Moment bounds for a dimer of corner-sharing t₂g ions with five electrons

The cluster has six orbitals and five electrons, with model parameters in eV:
- ions A and B: orbitals xz, yz and xy at ε = 0, with yz and xy raised by 0.5; U = 5, J = 0.8
Each atom has Σ εᵢnᵢ + U Σ nᵢ↑nᵢ↓, plus Kanamori's (U − 5J/2)nᵢnⱼ − 2J Sᵢ·Sⱼ + J(c†ᵢ↑c†ᵢ↓cⱼ↓cⱼ↑ + h.c.) for each pair of its orbitals. The hopping −t Σσ (c†ᵢσ cⱼσ + h.c.) has t = 0.7 for A(xz)–B(xz) and A(yz)–B(yz).

E(S) is this finite model's lowest energy with total spin S, measured from 11.9 eV, the rounded minimum without hopping. Do high-degree operators on single atoms or bilinears between atoms give the better lower bound?

Bounds are rounded outwards (lower ones down, upper ones up, after a tiny safety margin that can shift even round values). Gaps and percentages come from the printed numbers.

Writing n(s) for n electrons with spin s, the interacting atoms have these lowest energies at and near their fillings:
- A and B: 1(1/2) at 0; 2(0) at 4.454; 2(1) at 3.1; 3(1/2) at 11.057; 3(3/2) at 8.8; 4(0) at 22.2; 4(1) at 20.6

Without hopping, a lowest state has 2(1) on A and 3(3/2) on B, at 3.1 + 8.8. With it, numerical eigenvectors give E(1/2) ≤ −0.66315, E(3/2) ≤ −0.75082 and E(5/2) ≤ −0.69999. For certified lower bounds we minimize ⟨H⟩ over symmetric moments that make ⟨X†Y⟩ positive semidefinite for X and Y in one list for the whole cluster, in a state annihilated by Σnᵢ − 5, by the total Sᶻ − S and S⁺, and by operators that lead to an impossible sector. The list always has 1, c, c† and the bilinears within each atom.

One route adds the bilinears between atoms, which gives the D, Q and G conditions. The other makes each interacting atom's density matrix positive, and adds the spin-½ parts of its cubic operators c†cc and quintic ones c†c†ccc, with adjoints, in which just one orbital, a hopping one, appears an odd number of times. For example, with A's orbitals numbered in order, the commutator of c₁↑ with that atom's energy is 5n₁↓c₁↑ + 2.6n₂↑c₁↑ + 3.4n₂↓c₁↑ − 0.8S⁻₂c₁↓ + 0.8c†₁↓c₂↓c₂↑ + 2.6n₃↑c₁↑ + 3.4n₃↓c₁↑ − 0.8S⁻₃c₁↓ + 0.8c†₁↓c₃↓c₃↑. Spin dressing adds Sᶻc↑ + S⁻c↓, with an ion's spin and another atom's hopping electron.

constraints | moments for each S | seconds | E(1/2) ≥ | E(3/2) ≥ | E(5/2) ≥ | gap/|E(3/2)|
atomic density matrices | 138, 138, 138 | 0.3 | −2.801 | −1.664 | −0.70001 | 122%
those + cubic | 278, 278, 278 | 0.8 | −1.155 | −1.057 | −0.70001 | 41%
those + cubic + quintic | 1646, 1646, 1646 | 46 | −1.099 | −0.988 | −0.70001 | 32%
DQG | 114, 114, 114 | 0.5 | −1.170 | −0.980 | −0.70001 | 31%
DQG + atomic density matrices | 174, 174, 174 | 0.8 | −0.876 | −0.8039 | −0.70001 | 7.1%
both routes | 1654, 1654, 1654 | 50 | −0.7033 | −0.75168 | −0.70001 | 0.11%
both + spin dressing | 1807, 1807, 1807 | 58 | −0.6945 | −0.75146 | −0.70001 | 0.085%

For the quartet, which hopping takes down to −0.751 eV, the two routes do about equally well. The trial states put the sextet 50.83 meV above the quartet, and the table proves at least 50.81 meV. These are some uncertified optimal moments for S = 3/2, each rounded on its own, where a hop is Σσ (c†c + h.c.).

mean of | first row | with cubic | DQG | last row | trial state, symmetrized
electrons in A(xz) | 1.000 | 0.907 | 0.954 | 0.997 | 0.999
electrons in A(yz) | 0.500 | 0.593 | 0.654 | 0.504 | 0.501
electrons in A(xy) | 1.000 | 1.000 | 0.891 | 0.999 | 1.000
spin squared on A | 2.751 | 2.789 | 2.742 | 2.745 | 2.747
hop A(xz)–B(xz) | 1.659 | 0.747 | 0.531 | 0.615 | 0.610
hop A(yz)–B(yz) | 1.000 | 1.120 | 0.553 | 0.867 | 0.866
spin product of A and B | −0.876 | −0.914 | −0.867 | −0.870 | −0.872

Scaling every hopping changes the comparison as follows, leaving out S = 5/2 (within 1 meV throughout).

S | factor | E(S) ≤ | with cubic | gap | DQG | gap
1/2 | 0.25 | −0.0872 | −0.225 | 158% | −0.682 | 682%
1/2 | 0.5 | −0.2301 | −0.494 | 115% | −0.778 | 238%
1/2 | 2 | −2.1049 | −2.787 | 32% | −2.586 | 23%
1/2 | 4 | −6.6204 | −6.969 | 5.3% | −6.839 | 3.3%
3/2 | 0.25 | −0.1347 | −0.2146 | 59% | −0.669 | 397%
3/2 | 0.5 | −0.3048 | −0.462 | 52% | −0.726 | 138%
3/2 | 2 | −2.0486 | −2.517 | 23% | −2.1345 | 4.2%
3/2 | 4 | −5.5855 | −6.023 | 7.8% | −5.6089 | 0.42%